4-state Potts model on the triangular lattice, with J₁, J₂ and J₃

The infinite triangular lattice consists of the integer points (x, y), with metric R² = x² + xy + y². Each site has one of 4 colours s, and H = Σ J δ(sᵢ, sⱼ), counting each pair once, with couplings labelled by symmetry class.

class | R² | example | pairs per site
1 | 1 | (0,0) to (1,0) | 3
2 | 3 | (0,0) to (1,1) | 3
3 | 4 | (0,0) to (2,0) | 3

Bound the ground-state energy per site, E₀, for (J₁, J₂, J₃) = (8, 3, 2), (5, 2, 2), (3, 3, 1), (−6, 3, 2), (−5, 4, 2) and (4, 1, 2).

With spatial averages P = ⟨δ(sᵢ, sⱼ)⟩, the energy per site is E = 3J₁P₁ + 3J₂P₂ + 3J₃P₃. An inequality that holds in every state of a small cluster can be averaged over all the cluster's symmetry images. That makes it a linear constraint on these moments in any configuration, periodic or not. Below, a, b, c, … are the values on a cluster's sites, in order, and brackets give the classes of their pairs. Each step adds a constraint that the last optimum violates, and minimizes E again. The steps were picked from a wider search, with the final certificate known.

For (8, 3, 2), E = 24P₁ + 9P₂ + 6P₃. Term by term, E ≥ 0 at the moments (P₁, P₂, P₃) = (0, 0, 0).
On the 5-site cluster a (0,0), b (1,0), c (2,0), d (0,1), e (1,1) [ab, ad, bc, bd, be, ce, de in class 1; ae, cd in 2; ac in 3], unit weights give ⟨Σ N²⟩ = 5 + 14P₁ + 4P₂ + 2P₃ ≥ 4+1+1+1, or L₁ = −1 + 7P₁ + 2P₂ + P₃ ≥ 0. Here N is the total weight of the sites of one colour, and 4 integers with a given sum have the least Σ N² when as equal as possible. It was −1 at the last optimum; now linear programming gives E ≥ 24/7 at (1/7, 0, 0).
On the 5-site cluster a (1,−1), b (0,0), c (2,0), d (0,1), e (1,1) [ab, bd, ce, de in 1; ac, ad, be, cd in 2; ae, bc in 3], unit weights give ⟨Σ N²⟩ = 5 + 8P₁ + 8P₂ + 4P₃ ≥ 4+1+1+1, or L₂ = −1 + 4P₁ + 4P₂ + 2P₃ ≥ 0. It was −3/7; now E ≥ 15/4 at (1/10, 3/20, 0).
On a (0,0), b (1,0), c (2,0), d (0,1), e (0,2) [ab, ad, bc, bd, de in 1; be, cd in 2; ac, ae, ce in 3], unit weights give ⟨Σ N²⟩ = 5 + 10P₁ + 4P₂ + 6P₃ ≥ 4+1+1+1, or L₃ = −1 + 5P₁ + 2P₂ + 3P₃ ≥ 0. It was −1/5; now E ≥ 39/10 at (1/10, 1/10, 1/10).
On a (0,0), b (1,0), c (2,0), d (0,1), e (1,1), f (0,2) [ab, ad, bc, bd, be, ce, de, df, ef in 1; ae, bf, cd in 2; ac, af, cf in 3], unit weights give ⟨Σ N²⟩ = 6 + 18P₁ + 6P₂ + 6P₃ ≥ 4+4+1+1, or L₄ = −2 + 9P₁ + 3P₂ + 3P₃ ≥ 0. It was −1/2; now E ≥ 9/2 at (1/12, 0, 5/12).
On a (1,−1), b (0,0), c (1,0), d (2,0), e (0,1), f (1,1) [ab, ac, bc, be, cd, ce, cf, df, ef in 1; ad, ae, bf, de in 2; af, bd in 3], unit weights give ⟨Σ N²⟩ = 6 + 18P₁ + 8P₂ + 4P₃ ≥ 4+4+1+1, or L₅ = −2 + 9P₁ + 4P₂ + 2P₃ ≥ 0. It was −5/12; now E ≥ 5 at (0, 1/3, 1/3).
The certificate is E − 5 = L₄ + (3/2)L₅ + (3/2)P₁, in which no term is negative. From above, a search of periodic cells suggests colour 1 where x − y ≡ 0 mod 4; colour 2 for 3; colour 3 for 2; otherwise colour 4 (4-site cell). Per cell 0 of 12, 4 of 12 and 4 of 12 pairs are alike, which matches the optimum, so E₀ = 5.
Relative to the ordering energy (a uniformly random configuration’s energy minus this one’s), 39/4 − 5 = 19/4, the gap went 105%, 33%, 26%, 23%, 11%, 0, and dropping one constraint reopens it to 11% (L₄) or 11% (L₅). For general couplings the multipliers are 2J₃ − J₂ on L₄, (3J₂ − 3J₃)/2 on L₅ and (6J₁ − 9J₂ − 9J₃)/2 on P₁. Varying J₂ alone, the proof holds for 2 ≤ J₂ ≤ 10/3. Below 2 the structure is beaten by colour 1 where x − y ≡ 0, 3 mod 8; colour 2 for 4, 7; colour 3 for 1, 6; otherwise colour 4 (8-site cell), with moments (0, 2/3, 0).

For (5, 2, 2), E = 15P₁ + 6P₂ + 6P₃. With L₁ to L₅, E ≥ 27/8 at (5/24, 1/24, 0).
On the regular hexagon a (1,0), b (2,0), c (0,1), d (2,1), e (0,2), f (1,2) [ab, ac, bd, ce, df, ef in 1; ad, ae, bc, bf, cf, de in 2; af, be, cd in 3], unit weights give ⟨Σ N²⟩ = 6 + 12P₁ + 12P₂ + 6P₃ ≥ 4+4+1+1, or L₆ = −2 + 6P₁ + 6P₂ + 3P₃ ≥ 0. It was −1/2; now E ≥ 7/2 at (1/6, 1/6, 0).
The certificate is E − 7/2 = (3/2)L₄ + (1/4)L₆ + (3/4)P₃. Take colour 1 where 2x − y ≡ 0, 1 mod 8; colour 2 for 2, 3; colour 3 for 5, 6; otherwise colour 4 (8-site cell). Per cell 4 of 24, 4 of 24 and 0 of 24 pairs are alike, which matches the optimum, so E₀ = 7/2.
Relative to the ordering energy, 27/4 − 7/2 = 13/4, the gap went 3.8%, 0, and dropping one constraint reopens it to 15% (L₄) or 3.8% (L₆). As P₁ = 1/6 + (1/6)L₄ − (1/12)L₆ − (1/4)P₃, any configuration within ε of E₀ has 1/6 − (1/3)ε ≤ P₁ ≤ 1/6 + (1/9)ε.

For (3, 3, 1), E = 9P₁ + 9P₂ + 3P₃. With L₁ to L₆, E ≥ 12/5 at (2/15, 0, 2/5).
On the centred hexagon a (1,0), b (2,0), c (0,1), d (1,1), e (2,1), f (0,2), g (1,2) [ab, ac, ad, bd, be, cd, cf, de, df, dg, eg, fg in 1; ae, af, bc, bg, cg, ef in 2; ag, bf, ce in 3], unit weights give ⟨Σ N²⟩ = 7 + 24P₁ + 12P₂ + 6P₃ ≥ 4+4+4+1, or L₇ = −1 + 4P₁ + 2P₂ + P₃ ≥ 0. It was −1/15; now E ≥ 5/2 at (1/6, 0, 1/3).
The certificate is E − 5/2 = (1/2)L₆ + (3/2)L₇ + 3P₂. Take colour 1 where 2x − y ≡ 0, 2 mod 8; colour 2 for 3, 5; colour 3 for 4, 6; otherwise colour 4 (8-site cell). Per cell 4 of 24, 0 of 24 and 8 of 24 pairs are alike, which matches the optimum, so E₀ = 5/2.
Relative to the ordering energy, 21/4 − 5/2 = 11/4, the gap went 3.6%, 0, and dropping one constraint reopens it to 9.1% (L₆) or 3.6% (L₇). The simpler choice of colour 1 at (0,0); colour 2 at (1,1); colour 3 at (1,0); otherwise colour 4, with periods (2,0), (0,2) (4-site 2×2 cell) has moments (0, 0, 1), so the certificate's nonzero term is L₆ = 1, and it lies (1/2)·1 = 1/2 above the lower bound.

For (−6, 3, 2), E = −18P₁ + 9P₂ + 6P₃. With L₁ to L₇, E ≥ −18 at (1, 0, 0).
On (0,0), (1,0), (1,1) [ab, bc in 1; ac in 2], weights 1, −1, 1 give ⟨Σ N²⟩ = 3 − 4P₁ + 2P₂ ≥ 1, or L₈ = 1 − 2P₁ + P₂ ≥ 0. It was −1; now E ≥ −9 at (1, 1, 0).
On (0,0), (1,0), (2,0) [ab, bc in 1; ac in 3], weights 1, −1, 1 give ⟨Σ N²⟩ = 3 − 4P₁ + 2P₃ ≥ 1, or L₉ = 1 − 2P₁ + P₃ ≥ 0. It was −1, but (1/2, 0, 0) still reaches −9.
On the centred triangle a (1,−1), b (−1,0), c (0,0), d (0,1) [ac, bc, cd in 1; ab, ad, bd in 2], weights 1, 1, −1, 1 give ⟨Σ N²⟩ = 4 − 6P₁ + 6P₂ ≥ 1+1, or L₁₀ = 1 − 3P₁ + 3P₂ ≥ 0. It was −1/2; now E ≥ −15/2 at (1/2, 1/6, 0).
On a (0,0), b (1,0), c (2,0), d (0,2) [ab, bc in 1; bd in 2; ac, ad, cd in 3], weights 1, −1, 1, 1 give ⟨Σ N²⟩ = 4 − 4P₁ − 2P₂ + 6P₃ ≥ 1+1, or L₁₁ = 1 − 2P₁ − P₂ + 3P₃ ≥ 0. It was −1/6; now E ≥ −22/3 at (5/9, 2/9, 1/9).
On a (0,0), b (1,0), c (2,0), d (0,1), e (1,1), f (2,1), g (0,2), k (1,2), l (2,2), with [ab] for δ(a, b), add these lines, whose means follow the arrows:
  −([ab] + [ad] + [bc] + [be] + [cf] + [de] + [dg] + [ef] + [ek] + [fl] + [gk] + [kl]) → −12P₁
  [ae] + [bf] + [dk] + [el] → 4P₂
  [ac] + [ag] + [cg] + [cl] + [gl] → 5P₃
Over 4⁹ states the least sum is −5, so L₁₂ = 5 − 12P₁ + 4P₂ + 5P₃ ≥ 0. It was −2/9; now E ≥ −64/9 at (13/27, 4/27, 1/27).
On the sites of L₁₂, add:
  −([ab] + [ad] + [bc] + [be] + [ce] + [cf] + [de] + [dg] + [ef] + [eg] + [ek] + [fl] + [gk] + [kl]) → −14P₁
  [bf] + [dk] → 2P₂
  2([ac] + [ag] + [cg] + [cl] + [gl]) → 10P₃
Over 4⁹ states the least sum is −6, so L₁₃ = 3 − 7P₁ + P₂ + 5P₃ ≥ 0. It was −1/27; now E ≥ −71/10 at (1/2, 1/6, 1/15).
The certificate is E + 71/10 = (17/10)L₁₀ + (9/10)L₁₂ + (3/10)L₁₃. Take colour 1 where y ≡ 0, 1 mod 4; otherwise colour 2 (4-site cell). Per cell 8 of 12, 4 of 12 and 4 of 12 pairs are alike, and the moments are (2/3, 1/3, 1/3), so −71/10 ≤ E₀ ≤ −7. The gap, (3/10)·(1/3) = 1/10, comes from L₁₃ = 1/3. The search did not close it.
Relative to the ordering energy, −3/4 + 7 = 25/4, the gap went 176%, 32%, 32%, 8.0%, 5.3%, 1.8%, 1.6%, and dropping one constraint widens it to 13% (L₁₀), 4.0% (L₁₂) or 1.8% (L₁₃). The simpler choice of colour 1 everywhere has moments (1, 1, 1), so the certificate's nonzero terms are L₁₀ = 1, L₁₂ = 2 and L₁₃ = 2, and it lies (17/10)·1 + (9/10)·2 + (3/10)·2 = 41/10 above the lower bound.

For (−5, 4, 2), E = −15P₁ + 12P₂ + 6P₃. With L₁ to L₁₃, E ≥ −16/3 at (4/9, 1/9, 0).
On a (1,−1), b (2,−1), c (0,0), d (1,0), e (2,0), f (0,1), g (1,1), k (2,1), l (0,2), m (1,2), add:
  −([ad] + [de] + [df] + [eg] + [fg] + [gm]) − 2([bd] + [cd] + [dg] + [gk] + [gl]) → −16P₁
  2([bc] + [kl]) + [ae] + [af] + [em] + [fm] → 8P₂
  2([bf] + [bk] + [ce] + [cl] + [el] + [fk]) + [ag] + [dm] → 14P₃
Over 4¹⁰ states the least sum is −6, so L₁₄ = 3 − 8P₁ + 4P₂ + 7P₃ ≥ 0. It was −1/9; now E ≥ −21/4 at (5/12, 1/12, 0).
The certificate is E + 21/4 = 3L₁₀ + (3/4)L₁₄ + (3/4)P₃. Take colour 1 at (0,0), (3,0), (2,1), (3,1); colour 2 at (1,2), (2,2), (0,3), (1,3); colour 3 at (1,0), (0,1), (1,1), (0,2); otherwise colour 4, with periods (4,0), (0,4) (16-site 4×4 cell). Per cell 20 of 48, 4 of 48 and 0 of 48 pairs are alike, which matches the optimum, so E₀ = −21/4.
Relative to the ordering energy, 3/4 + 21/4 = 6, the gap went 1.4%, 0, and dropping one constraint reopens it to 18% (L₁₀) or 1.4% (L₁₄). For general couplings the multipliers are J₁ + 2J₂ on L₁₀, (−3J₁ − 3J₂)/4 on L₁₄ and (21J₁ + 21J₂ + 12J₃)/4 on P₃. Varying J₃ alone, the proof holds for J₃ ≥ 7/4.

For (4, 1, 2), E = 12P₁ + 3P₂ + 6P₃. With L₁ to L₁₄, E ≥ 2 at (0, 2/3, 0).
The certificate is E − 2 = L₄ + 3P₁ + 3P₃. Take colour 1 where x − y ≡ 0, 3 mod 8; colour 2 for 4, 7; colour 3 for 1, 6; otherwise colour 4 (8-site cell). Per cell 0 of 24, 16 of 24 and 0 of 24 pairs are alike, which matches the optimum, so E₀ = 2.
Relative to the ordering energy, 21/4 − 2 = 13/4, dropping one constraint reopens the gap to 15% (L₄). As P₂ = 2/3 + (1/3)L₄ − 3P₁ − P₃, any configuration within ε of E₀ has 2/3 − ε ≤ P₂ ≤ 2/3 + (1/3)ε.

The searches whose results were kept took 1 s.